Cutting a C₂₁H₁₅ anion with four hexagons into fragments: lower bounds in the Hubbard model

The neutral parent is C₂₁H₁₅, with the SMILES [CH2]c1ccc2c(ccc3cc4ccc(C=C)cc4cc32)c1. Its 21 carbons, numbered in that order, have one π orbital each, and the 24 bonds are 1–2–…–16, 17–18–19–20, 2–21, 5–20, 6–21, 9–20, 11–18 and 14–17. The Hamiltonian is H = −t Σ hᵢⱼ + U Σ nᵢ↑nᵢ↓, where hᵢⱼ = Σσ (c†ᵢσ cⱼσ + h.c.) hops along a bond. Here t = 1 and U = 8, so energies are in units of t.

We bound E₀, the lowest energy of this finite lattice model with 22 π electrons, using interacting pieces of at most six atoms.

Bounds are rounded outwards (lower ones down, upper ones up). Gaps and percentages come from the printed numbers.

From above, the best determinant found, which breaks spin symmetry with |n↑ − n↓| up to 0.97, gives 1.095 and a matrix-product state of bond dimension 300 gives E₀ ≤ −1.399, with a hopping energy of −15.7. For a lower bound, put xᵢ = nᵢ − 1 and qᵢ = xᵢ²/2. Since Σxᵢ = 1, the on-site terms equal 8Σqᵢ + 4, and any multiple μ(Σxᵢ − 1) can be subtracted. If H is cut into pieces, E₀ is at least the sum of their lowest eigenvalues, each taken over all electron numbers N and spins S (Anderson's bound).

Start with the bonds. Each term is shared equally among those of the 24 pieces that contain it. Here μ = 3.6, which leaves a constant of 7.6. Like pieces share a row.

piece | how many | N, S | energy ≥
−h₁₂ + 8q₁ + (8/3)q₂ − 3.6x₁ − 1.2x₂ | 1 | 2, 0 | −0.7745
−h₂₃ + (8/3)q₂ + 4q₃ − 1.2x₂ − 1.8x₃ | 15 | 2, 0 | −0.9521
−h₃₄ + 4(q₃ + q₄) − 1.8(x₃ + x₄) | 3 | 2, 0 | −0.8285
−h₅₆ + (8/3)(q₅ + q₆) − 1.2(x₅ + x₆) | 4 | 2, 0 | −1.0704
−h₁₅,₁₆ + 4q₁₅ + 8q₁₆ − 1.8x₁₅ − 3.6x₁₆ | 1 | 3, 1/2 | −0.7050

So E₀ ≥ 7.6 − 0.7745 − 15×0.9521 − 3×0.8285 − 4×1.0704 − 0.7050 = −14.9281. The pieces' ground states disagree: ⟨q₁₅⟩ is 0.094 in {14, 15} but 0.275 in {15, 16} (the trial state has 0.039). Moving a little of a term to the piece where it contributes the higher energy raises the sum.

The next table tunes the shares, then adds a free-electron piece that spans the whole graph (its minimum is −Σ|one-electron levels|), and then lets overlapping pieces trade terms Sᵢ·Sⱼ, xᵢxⱼ and longer hops that cancel in the sum. Each entry has its own tuned μ. A piece that lies inside a larger one is dropped. A linking piece is a bond that those rings miss, with its neighbours if that makes at most six.

pieces | how many | atoms in each | equal | tuned | free piece | trades | gap/hopping energy | seconds
bonds | 24 | 2 | −14.93 | −14.76 | −12.33 | −12.33 | 70% | 3.4
stars (an atom and its neighbours) | 19 | 3–4 | −5.84 | −4.25 | −4.25 | −4.18 | 18% | 7.0
connected triples | 35 | 3 | −7.58 | −6.29 | −6.29 | −6.26 | 31% | 13
hexagons with linking pieces | 6 | 4–6 | −4.40 | −3.84 | −3.84 | −3.74 | 15% | 18
connected sets of four | 57 | 4 | −6.74 | −3.99 | −3.99 | −3.75 | 15% | 110
bonds with all their neighbours | 22 | 4–6 | −5.26 | −3.30 | −3.30 | −3.10 | 11% | 74

For the bonds with all their neighbours, the three steps remove 51%, 0% and 5% of the equal shares' gap.

Here is a whole certificate on the hexagons with linking pieces, with the shares from the column “tuned” rounded. Here μ = 2.5, which leaves a constant of 6.5. A piece's slack is its mean in the trial state less its bound.

piece | copies | N, S | energy ≥ | slack
−h₁₂ − 0.6h₂₃ − 0.4h₂,₂₁ + 8q₁ + 5.6q₂ + 1.9q₃ + 0.9q₂₁ − 2.5x₁ − 1.7x₂ − 0.8x₃ − 0.3x₂₁ | 1 | 5, 1/2 | −0.849 | 0.176
−0.4(h₂₃ + h₅₆) − 0.6h₂,₂₁ − (h₃₄ + h₄₅ + h₆,₂₁) + 2.4q₂ + 6.1q₃ + 8q₄ + 3.4q₅ + 4.1q₆ + 7.1q₂₁ − 0.8x₂ − 1.7x₃ − 2.5x₄ − x₅ − 1.1x₆ − 2.2x₂₁ | 1 | 6, 0 | −1.891 | 0.449
−0.6(h₅₆ + h₉,₂₀) − (h₅,₂₀ + h₆₇ + h₇₈ + h₈₉) + 4.6(q₅ + q₂₀) + 3.9q₆ + 8(q₇ + q₈) + 4.2q₉ − 1.5(x₅ + x₉) − 1.4x₆ − 2.5(x₇ + x₈) − 1.6x₂₀ | 1 | 7, 1/2 | −2.397 | 0.704
−(h₉,₁₀ + h₁₀,₁₁ + h₁₈,₁₉ + h₁₉,₂₀) − 0.4(h₉,₂₀ + h₁₁,₁₈) + 3.8q₉ + 8(q₁₀ + q₁₉) + 3.7q₁₁ + 3.6q₁₈ + 3.4q₂₀ − x₉ − 2.5(x₁₀ + x₁₉) − 1.1(x₁₁ + x₁₈) − 0.9x₂₀ | 1 | 7, 1/2 | −2.224 | 0.596
−(h₁₁,₁₂ + h₁₂,₁₃ + h₁₇,₁₈) − 0.6(h₁₁,₁₈ + h₁₃,₁₄) − 0.7h₁₄,₁₇ + 4.3q₁₁ + 8q₁₂ + 6.6q₁₃ + 3.4q₁₄ + 7.1q₁₇ + 4.4q₁₈ − 1.4(x₁₁ + x₁₈) − 2.5x₁₂ − 2x₁₃ − 1.1x₁₄ − 2.2x₁₇ | 1 | 7, 1/2 | −2.038 | 0.471
−0.4h₁₃,₁₄ − (h₁₄,₁₅ + h₁₅,₁₆) − 0.3h₁₄,₁₇ + 1.4q₁₃ + 4.6q₁₄ + 8(q₁₅ + q₁₆) + 0.9q₁₇ − 0.5x₁₃ − 1.4x₁₄ − 2.5(x₁₅ + x₁₆) − 0.3x₁₇ | 1 | 6, 0 | −1.067 | 0.171

So E₀ ≥ 6.5 − 0.849 − 1.891 − 2.397 − 2.224 − 2.038 − 1.067 = −3.966. The slacks add up to 2.567, which is this certificate's gap, and 27% of that lies in the piece on {5, 6, 7, 8, 9, 20}. The best entry in the table of all the cuts gives −3.10 ≤ E₀ ≤ −1.399.